One proton and two neutrons in the 0d3/2 shell with J = 0 and J = 1 pairing: bounds on the lowest T = 1/2 level

One proton and two neutrons occupy one j = 3/2 orbit, a finite basis of 8 states, as in the simplest model of ³⁵Cl on a ³²S core. In MeV,
H = −n₀ − n₁,
where n_J counts the pairs of angular momentum J = 0, …, 3 (isospin 1 for even J, 0 for odd). Bound E, the lowest of the four levels with isospin T = 1/2 and any total spin I.

After allowing for any numerical error, bounds are rounded outwards (lower ones down, upper ones up). Gaps and percentages come from the printed numbers.

⟨H⟩ depends only on the mean n_J ≥ 0, so minimizing it under any conditions that every state obeys bounds E from below. There are 3·2/2 = 3 pairs, so E ≥ 3·(−1) = −3. Written as a sum over pairs, T² fixes Y = n₀ + n₂ at T(T + 1)/2 + 3·3·1/8 = 3/2. These sum rules still give −3.00, at n₀ = 3/2 and n₁ = 3/2.

The square of the rank-k multipole operator (k = 1, …, 3) can't be negative. Recoupled into pairs, it is G_k = 3 + 2 Σ R_k(J) n_J ≥ 0, with R_k(J) = −4(−1)^J{3/2 3/2 J; 3/2 3/2 k} (a 6j symbol). The isovector one (k ≥ 1) is G′_k = 9 + 2 (Σ_(J even) − 3 Σ_(J odd)) R_k(J) n_J ≥ 0. The SO(5) quasi-spin Casimir gives n₀ = [(3 − v)(11 − v)/4 + t(t + 1) − 3/4]/4 at seniority v and reduced isospin t. State counting allows (v, t) = (1, 1/2) and (3, 1/2), with n₀ = 5/4 and 0, so n₀ ≤ 5/4.

Of these 7 inequalities the minimum violates two. Each step imposes the violated one that raises the bound most.
1. G₁ = 3 − (30 n₀ + 22 n₁ + 6 n₂ − 18 n₃)/15 is −2.2 there. Imposing G₁ ≥ 0 gives E ≥ −2.18, at n₀ = 3/2, n₁ = 27/40 and n₃ = 33/40. In its place, n₀ ≤ 5/4 would give −2.75.
2. Imposing n₀ ≤ 5/4 gives E ≥ −2.08, at n₀ = 5/4, n₁ = 33/40, n₂ = 1/4 and n₃ = 27/40.
Now all 7 hold. The linear program's multipliers give a certificate, in which no term after the first is negative in this sector. Using Σ n_J = 3,
H = −2.075 + 0.375 G₁ + 0.4 (5/4 − n₀) + 0.6 (Y − 3/2) ≥ −2.075.
Leaving out one group at a time, the linear program falls to −2.75 without the odd-rank G_k and to −2.18 without seniority, and can spare the G′_k or the even-rank G_k.

Trial states in this sector bound E from above. The best T = 1/2 vector in 5 determinants (2 ms), with n_J ≈ 1.25, 0.45, 0.25, 1.05, gives E ≤ −1.69. (The state of seniority 1 does as well, to two decimals.) The best vector's excess of 0.39 MeV over −2.08 comes from the certificate's terms (multiplier times value in the unrounded state), led by 0.375·1.00 for G₁ (96%). The other 4% is rounding.

For O of the form a†a†a† (T1) or a†a†a (T2), the three-body terms of O†O + OO† ≥ 0 cancel, which leaves 14 matrix conditions on the n_J, of size ≤ 4. Step 2 satisfies them all, so they gain nothing.
conditions | E ≥ | gap | time
sum rules | −3.00 | 132% | <1 ms
linear program | −2.08 | 39% | <1 ms
+ T1 | −2.08 | 39% | 6 ms
+ T2 | −2.08 | 39% | 10 ms
Gaps to the upper bound are shares of the 0.99 MeV of binding below −0.70, the mean energy of all T = 1/2 states. So −2.08 ≤ E ≤ −1.69 MeV.

At fixed I, Σ J(J + 1) n_J is fixed too, and each spin gets its own two lower bounds and upper bound.
I | levels | linear program | + T1, T2 | E ≤
1/2 | 1 | −1.50 | −1.50 | −1.49
3/2 | 1 | −1.70 | −1.70 | −1.69
5/2 | 1 | −0.70 | −0.70 | −0.69
7/2 | 1 | 0.00 | 0.00 | 0.01
The lowest T = 1/2 level lies at or below −1.69. Run on all 4 possible spins, the linear program proves that it has I = 3/2, the least bound among the rest being −1.50 at I = 1/2. The least of all the spins' bounds, at I = 3/2, sharpens the result to E ≥ −1.70 MeV.